Three Coulomb attractions of strengths 3, 2 and 3 between masses 1, 2 and 3

In the 3D continuum (ħ = 1), three particles with masses 1, 2 and 3 have
H = p₁²/2 + p₂²/4 + p₃²/6 − 3/r₁₂ − 2/r₁₃ − 3/r₂₃.
E is the bottom of the spectrum at zero total momentum.

Final and intermediate bounds are rounded outwards (lower ones down, upper ones up), with their coefficients rounded in the safe direction and the minima after the result to the nearest. Gaps come from the printed bounds.

1. Pairs. If the momentum k is conjugate to a separation r, then ak² − g/r is a hydrogen atom, so at least −g²/(4a). A sum of such terms is at least the sum of their minima. If each particle splits its kinetic energy equally among its pairs, they get a = 3/8, 1/3, 5/24, and E ≥ −(9/(3/8) + 4/(1/3) + 9/(5/24))/4 = −19.8.

2. Pairs at zero total momentum. Each of these momenta is conjugate to its pair's separation, and is squared using p₁ + p₂ + p₃ = 0:
k₁₂ = 0.73p₁ − 0.27p₂, k₁₂² = 0.73p₁² + 0.27p₂² − 0.1971p₃²
k₁₃ = 3p₁/4 − p₃/4, k₁₃² = 3p₁²/4 − 3p₂²/16 + p₃²/4
k₂₃ = p₂/2 − p₃/2, k₂₃² = −p₁²/4 + p₂²/2 + p₃²/2
The kinetic energy is at least 0.479k₁₂² + 0.32k₁₃² + 0.361k₂₃², term by term:
p₁²: 0.73·0.479 + (3/4)·0.32 − (1/4)·0.361 ≤ 1/2
p₂²: 0.27·0.479 − (3/16)·0.32 + (1/2)·0.361 ≤ 1/4
p₃²: −0.1971·0.479 + (1/4)·0.32 + (1/2)·0.361 ≤ 1/6
So E ≥ −(9/0.479 + 4/0.32 + 9/0.361)/4 ≥ −14.06.

3. Local energy. The positive ψ = exp(−2r₁₂ − 3r₁₃/2 − 3.6r₂₃) cancels every 1/r, and by Barta's inequality E is at least the least value of
Hψ/ψ = −3 − 3/2 − 5.4 − 3·cos θ₁ − 3.6·cos θ₂ − 1.8·cos θ₃,
where θᵢ is the triangle's angle at i. With unit vectors eᵢ along the opposite sides, taken round the triangle, Σ wᵢ cos θᵢ = w₁w₂w₃(Σ 1/wᵢ² − |Σ eᵢ/wᵢ|²)/2. Dropping the square leaves (3.6·3/1.8 + 3.6·1.8/3 + 3·1.8/3.6)/2 = 4.83. So E ≥ −14.73.

4. A trial state. Any state's mean energy bounds E from above. Put r₁₂ = x + y, r₁₃ = x + z, r₂₃ = y + z, with volume r₁₂r₁₃r₂₃ dx dy dz. For the weight exp(−αx − βy − γz), let Π = αβγ. In units of 1/Π³, the overlap (the integral of 1) is 2(α + β + γ)(αβ + αγ + βγ) − 4Π, and the integral of 1/r₁₂ is 2α²β² + (α + β + γ)Π. By parts, ψ = e^(−F) has ⟨p²⟩ = ⟨∇²F⟩/2. Take ψ = exp(−r₁₂/2 − r₁₃/2 − r₂₃).
ψ² has (α, β, γ) = (2, 3, 3), Π = 18 and overlap 2·8·21 − 4·18 = 264. 1/r₁₂ gives 2·6² + 144 = 216, 1/r₁₃ gives 2·6² + 144 = 216 and 1/r₂₃ gives 2·9² + 144 = 306.
Then p₁² gives (1/2)·216 + (1/2)·216 = 216, p₂² gives (1/2)·216 + 306 = 414 and p₃² gives (1/2)·216 + 306 = 414. The kinetic energy is (1/2)·216 + (1/4)·414 + (1/6)·414 = 561/2 and the net attraction is 3·216 + 2·216 + 3·306 = 1998.
Multiplying the exponents by λ gives ⟨H⟩ ≤ 1.0625λ² − 7.5681λ. At λ ≈ 3.561, E ≤ −7.5681²/(4·1.0625) ≤ −13.47.

Result: −14.06 ≤ E ≤ −13.47. Relative to the trial state's total binding, 13.47, the gaps are 47.0% (equal shares), 4.4% (tuned shares) and 9.4% (local energy). A large basis gives −13.49 (uncertified), 0.57 above the lower bound and 0.02 below the upper.

In the trial state at λ = 3.561, ⟨p₁²⟩ ≈ 10.375, ⟨p₂²⟩ ≈ 19.886 and ⟨p₃²⟩ ≈ 19.886. The pair terms of step 2 then average:
12: 0.479·9.0234 − 3·2.9135 ≈ −4.42, against the minimum −4.70
13: 0.32·9.0241 − 2·2.9135 ≈ −2.94, against the minimum −3.12
23: 0.361·17.292 − 3·4.1275 ≈ −6.14, against the minimum −6.23

Second case. Three particles with masses 1, 2 and 3 have
H = p₁²/2 + p₂²/4 + p₃²/6 − 3/r₁₂ − 2/r₁₃ − 4/r₂₃.

1. Pairs. If each particle splits its kinetic energy equally among its pairs, they get a = 3/8, 1/3, 5/24, and E ≥ −(9/(3/8) + 4/(1/3) + 16/(5/24))/4 = −28.2.

2. Pairs at zero total momentum.
k₁₂ = 0.8p₁ − p₂/5, k₁₂² = 0.8p₁² + p₂²/5 − 0.16p₃²
k₁₃ = 0.8p₁ − p₃/5, k₁₃² = 0.8p₁² − 0.16p₂² + p₃²/5
k₂₃ = 0.54p₂ − 0.46p₃, k₂₃² = −0.2484p₁² + 0.54p₂² + 0.46p₃²
The kinetic energy is at least 0.446k₁₂² + 0.298k₁₃² + 0.386k₂₃², term by term:
p₁²: 0.8·0.446 + 0.8·0.298 − 0.2484·0.386 ≤ 1/2
p₂²: 0.2·0.446 − 0.16·0.298 + 0.54·0.386 ≤ 1/4
p₃²: −0.16·0.446 + 0.2·0.298 + 0.46·0.386 ≤ 1/6
So E ≥ −(9/0.446 + 4/0.298 + 16/0.386)/4 ≥ −18.77.

3. Local energy. The positive ψ = exp(−2r₁₂ − 3r₁₃/2 − 4.8r₂₃) cancels every 1/r, and by Barta's inequality E is at least the least value of
Hψ/ψ = −3 − 3/2 − 9.6 − 3·cos θ₁ − 4.8·cos θ₂ − 2.4·cos θ₃,
where θᵢ is the triangle's angle at i. Dropping the square leaves (4.8·3/2.4 + 4.8·2.4/3 + 3·2.4/4.8)/2 = 5.67. So E ≥ −19.77.

4. A trial state. Take ψ = exp(−r₁₂ − r₁₃ − 5r₂₃/2).
ψ² has (α, β, γ) = (4, 7, 7), Π = 196 and overlap 2·18·105 − 4·196 = 2996. 1/r₁₂ gives 2·28² + 3528 = 5096, 1/r₁₃ gives 2·28² + 3528 = 5096 and 1/r₂₃ gives 2·49² + 3528 = 8330.
Then p₁² gives 5096 + 5096 = 10192, p₂² gives 5096 + (5/2)·8330 = 25921 and p₃² gives 5096 + (5/2)·8330 = 25921. The kinetic energy is (1/2)·10192 + (1/4)·25921 + (1/6)·25921 = 190757/12 and the net attraction is 3·5096 + 2·5096 + 4·8330 = 58800.
Multiplying the exponents by λ gives ⟨H⟩ ≤ 5.3059λ² − 19.626λ. At λ ≈ 1.849, E ≤ −19.626²/(4·5.3059) ≤ −18.14.

Result: −18.77 ≤ E ≤ −18.14. Relative to the trial state's total binding, 18.14, the gaps are 55.5% (equal shares), 3.5% (tuned shares) and 9.0% (local energy). A large basis gives −18.17 (uncertified).

Since ⟨k²⟩ ≥ ⟨1/r⟩², step 2 also shows that the true ground state has Σ a(⟨1/r⟩ − g/(2a))² ≤ 18.77 − 18.14 = 0.63. Hence
⟨1/r₁₂⟩ lies within √(0.63/0.446) of 3/(2·0.446), so between 2.17 and 4.56; the trial state has 3.15.
⟨1/r₁₃⟩ lies within √(0.63/0.298) of 2/(2·0.298), so between 1.90 and 4.81; the trial state has 3.15.
⟨1/r₂₃⟩ lies within √(0.63/0.386) of 4/(2·0.386), so between 3.90 and 6.46; the trial state has 5.14.